Weighted Anderson clusters for the spin-2 Heisenberg J₁–J₂ chain

Each site n ∈ ℤ has a spin Sₙ of length 2 (ħ = 1), and

H = Σₙ [−Sₙ·Sₙ₊₁ + 0.5 Sₙ·Sₙ₊₂].

Bound the ground-state energy per site, e, by sharing each coupling among its copies in a finite cluster, equally and then optimally.

Gaps come from the printed, rounded bounds.

If the translates of K add up to H, then e is at least K's lowest level. All bounds are verified and rounded outwards. On S₁S₂S₃, equal shares give

K = −(1/2) (S₁·S₂ + S₂·S₃) + (1/2) S₁·S₃.

For total spin 4, with S₁ + S₂ of length 2, 3 or 4, the matrix is [[3/2, −2√70/7, 0], [−2√70/7, 0, −3√77/14], [0, −3√77/14, −2]]. The lowest sectors of K begin at −3 for total spin 2 (5 multiplets), −3.5 for 3 (4), −3.5 for 4 (3) and −3 for 5 (2). So e ≥ −3.5.

On S₁…S₄, equal shares give

K = −(1/3) (S₁·S₂ + S₂·S₃ + S₃·S₄) + (1/4) (S₁·S₃ + S₂·S₄).

The lowest sectors of K begin at −3.828 for total spin 0 (5 multiplets), −3.855005 for 1 (12), −3.846 for 2 (16) and −3.759 for 3 (17). So e ≥ −3.856.

The lowest multiplet has ⟨S₁·S₂⟩ = 3.29, ⟨S₂·S₃⟩ = −2.94 and ⟨S₃·S₄⟩ = 3.29. To first order, moving part of a negative coupling to a copy with a lower mean raises the level. Optimizing and rounding gives

K = −0.25 S₁·S₂ − 0.5 S₂·S₃ − 0.25 S₃·S₄ + 0.25 S₁·S₃ + 0.25 S₂·S₄.

The lowest sectors of K begin at −3.290 for total spin 1, −3.4063 for 2, −3.393 for 3 and −3.275 for 4. So e ≥ −3.407.

Matrix-product states of bond dimension χ give e ≤ −3.083 (χ = 2), −3.148 (χ = 4), −3.167 (χ = 8), −3.176 (χ = 16), −3.179 (χ = 32) and −3.181 (χ = 48). The table has each cluster's lower bound with equal shares, that level's total spin, and the bound with optimized shares. A gap is the distance to −3.181 as a fraction of |e| ≈ 3.181.

cluster | states | equal shares | total spin | gap | optimized | gap | time
S₁S₂S₃ | 125 | −3.5 | degenerate | 10% | −3.5 | 10% | 0.01 s
S₁…S₄ | 625 | −3.856 | 1 | 21% | −3.407 | 7.1% | 0.05 s
S₁…S₅ | 3125 | −3.623 | 0 | 14% | −3.369 | 5.9% | 0.1 s
S₁…S₆ | 15625 | −3.510 | 2 | 10% | −3.321 | 4.4% | 1 s

So −3.321 ≤ e ≤ −3.181. The lower bound comes from the row S₁…S₆, by a separate certificate that is not printed. On S₁…S₅ optimizing gains 0.254. With the rest kept equal, reweighting Sₙ·Sₙ₊₁ alone recovers over 99.9% of the unrounded gain; Sₙ·Sₙ₊₂ alone, 85% (separate gains need not add up).

On S₁…S₆, the rounded shares below, listed from left to right, prove e ≥ −3.322. This cluster's −3.321 in the table above uses the shares before rounding. At the optimum, some state of the lowest level gives all copies of a term one mean. The means are uncertified.

term | copies' means at equal shares | new shares | common mean at the optimum | trial state
Sₙ·Sₙ₊₁ | 3.10, 0.24, 1.96, 0.24, 3.10 | −0.11, −0.25, −0.28, −0.25, −0.11 | 1.669 | 1.908
Sₙ·Sₙ₊₂ | −2.92, −4.21, −4.21, −2.92 | 0.11, 0.14, 0.14, 0.11 | −3.303 | −2.547

Periodic rings have the uncertified energies per site −3.3417 for 5 sites (below [−3.321, −3.181]) and −3.2878 for 6 (inside).

With coupling J on Sₙ·Sₙ₊₂, the cluster S₁…S₄ has these rounded best shares. The upper bounds use χ ≤ 16.

J | equal-share bound | shares of Sₙ·Sₙ₊₁ | Sₙ·Sₙ₊₂ | e ≥ | e ≤
0.25 | −3.062 | −0.25, −0.5, −0.25 | 0.125, 0.125 | −3 | −2.999999
0.75 | −5.239 | −0.25, −0.5, −0.25 | 0.375, 0.375 | −4.616 | −4.006
1 | −6.665 | −0.25, −0.5, −0.25 | 0.5, 0.5 | −6 | −5.020
1.5 | −9.550 | −0.5, −0.5, 0 | 0.75, 0.75 | −9 | −7.207